Eight spin-polarized electrons on Haldane's sphere at 2l = 20 with V₁ and V₃ repulsion

N = 8 spin-polarized electrons share the 21 orbitals of one Landau level on a sphere, a finite shell with l = 10. That is one flux quantum below the value 2l = 3 N − 3 of Laughlin's ν = 1/3 state. With n_m the number of pairs of angular momentum 2l − m (m odd), and Haldane's pseudopotentials V_m as coefficients,
H = n₁ + 0.25 n₃.
Bound the ground-state energy E.

Bounds are rounded outwards (lower ones down, upper ones up), and the certificate's constant down. Gaps come from the printed numbers, and the shares of the excess are rounded to sum to 100%.

The 10 numbers n_m ≥ 0 sum to 28. Spread evenly over the pair states they give 6.37, the mean energy of all 203,490 states. The occupations 100000111110000000110 of the L_z orbitals give E ≤ 3.90. An unrestricted determinant (80 ms) gives E ≤ 3.34. The best vector in 5,744 occupation states (0.2 s) gives E ≤ 2.56. Gaps to the best upper bound are given as shares of the 3.81 gained below that mean.

Minimizing ⟨H⟩ over mean n_m, under conditions that every state obeys, bounds E from below. The rank-k density multipole has the square G_k = 8 + 2 Σ R_k(m) n_m ≥ 0, where the 6j symbol in R_k(m) = 21(−1)^m{10 10 20−m; 10 10 k} makes it a polynomial in x = (20 − m)(21 − m)/220 − 1: R₁ = x, R₂ = (660 x² + 3 x − 220)/437.
The G_k with k ≤ 1 leave the bound at the trivial 0.
With G₁ and G₂ alone, the minimum 0.35 has n₃ ≈ 1.40, n₅ ≈ 20.16 and n₁₉ ≈ 6.44, where R₂ ≈ −0.270, −0.490, 0.973 and G₁ = G₂ = 0. Dually, with rounded multipliers, every V_m ≥ 0.1466 + 0.5400 R₁ + 0.3993 R₂, and Σ R_k n_m ≥ −4, so E ≥ 28·0.1466 − 4·0.9393 ≥ 0.34.
With G₁, …, G₃ alone, the minimum 1.52 has n₃ ≈ 6.10, n₅ ≈ 12.03, n₁₃ ≈ 8.91 and n₁₅ ≈ 0.965, where R₃ ≈ −0.449, −0.148, 0.092, −0.308 and G₁ = G₂ = G₃ = 0. Dually, again with rounded multipliers, every V_m ≥ 0.2606 + 0.6354 R₁ + 0.5806 R₂ + 0.2280 R₃, so E ≥ 28·0.2606 − 4·1.4440 ≥ 1.52.
Each row gives the bound, and the multipole that its minimum violates most, both from unrounded n_m.
conditions | E ≥ | gap | worst multipole | time
G_k, k ≤ 1 | 0.00 | 67% | G₂ = −18 | <1 ms
G_k, k ≤ 2 | 0.35 | 58% | G₇ = −12 | <1 ms
G_k, k ≤ 3 | 1.52 | 27% | G₁₂ = −5.7 | <1 ms
G_k, k ≤ 4 | 1.52 | 27% | G₁₂ = −5.7 | <1 ms
G_k, k ≤ 5 | 1.52 | 27% | G₁₂ = −5.7 | <1 ms
G_k, k ≤ 6 | 1.52 | 27% | G₁₂ = −5.7 | 1 ms
G_k, k ≤ 8 | 1.52 | 27% | G₁₂ = −5.7 | 2 ms
G_k, k ≤ 10 | 1.52 | 27% | G₁₂ = −5.7 | 2 ms
G_k, k ≤ 12 | 1.57 | 26% | all ≥ 0 | 3 ms

A rounded certificate for the full linear program subtracts
0.324 G₁ + 0.292 G₂ + 0.127 G₃ + 0.008 G₁₂
from H, leaving the constant −6.0080 and pair energies ≥ 0.2702. So E ≥ 28·0.2702 − 6.0080 ≥ 1.55. The best trial state's excess of 1.01 over that sits, by unrounded values, in G₃ (33%), G₂ (23%), n₇ (14%), n₉ (9%), n₁ (7%) and G₁ (6%), with the other 8% in smaller terms. The unrounded certificate, which isn't printed, proves the stronger 1.57.

For cubic O, O†O + OO† has no three-body part, so it constrains the n_m too. Its positivity for O = a†a†a† (T1: 25 blocks up to 4×4, 40 ms) gives 1.71 (gap 22%). Adding O = a†a†a (T2: 29 blocks up to 10×10, 0.1 s) gives 2.16 (gap 10%). In all, 2.16 ≤ E ≤ 2.56, with the lower bound from the run with T2, whose own certificate isn't printed.

The mean n_m at each optimum, and the structure factor from all the unrounded n_m (uncertified):
m | x | spread evenly | linear program | + T1, T2 | best trial
1 | 0.73 | 5.20 | 0 | 0.00 | 0.67
3 | 0.39 | 4.67 | 6.29 | 8.68 | 7.56
5 | 0.09 | 4.13 | 11.54 | 5.95 | 5.73
7 | −0.17 | 3.60 | 0 | 2.31 | 3.17
9 | −0.40 | 3.07 | 0 | 1.89 | 2.48
11 | −0.59 | 2.53 | 2.83 | 2.99 | 2.67
13 | −0.75 | 2.00 | 4.31 | 3.38 | 2.61
15 | −0.86 | 1.47 | 3.04 | 2.02 | 1.88
17 | −0.95 | 0.93 | 0 | 0.73 | 0.94
19 | −0.99 | 0.40 | 0 | 0.06 | 0.29
G_k/8 for k = 1, …, 12, linear program: 0, 0, 0, 1.09, 2.73, 0.48, 0.45, 1.10, 1.18, 0.98, 0.11, 0.
+ T1, T2: 0.00, 0.07, 0.22, 0.83, 2.07, 1.23, 1.00, 0.81, 0.57, 0.44, 0.36, 0.34.
Best trial: 0.02, 0.10, 0.32, 1.01, 1.64, 1.17, 0.98, 0.79, 0.63, 0.51, 0.44, 0.44.

With the same H and other fluxes:
2l | E ≥ | E ≤
18 | 3.15 | 3.59
19 | 2.63 | 3.07
20 | 2.16 | 2.56
21 | 1.82 | 1.97
The cusp E(19) + E(21) − 2E(20) lies between −0.67 and 0.72, which leaves its sign open.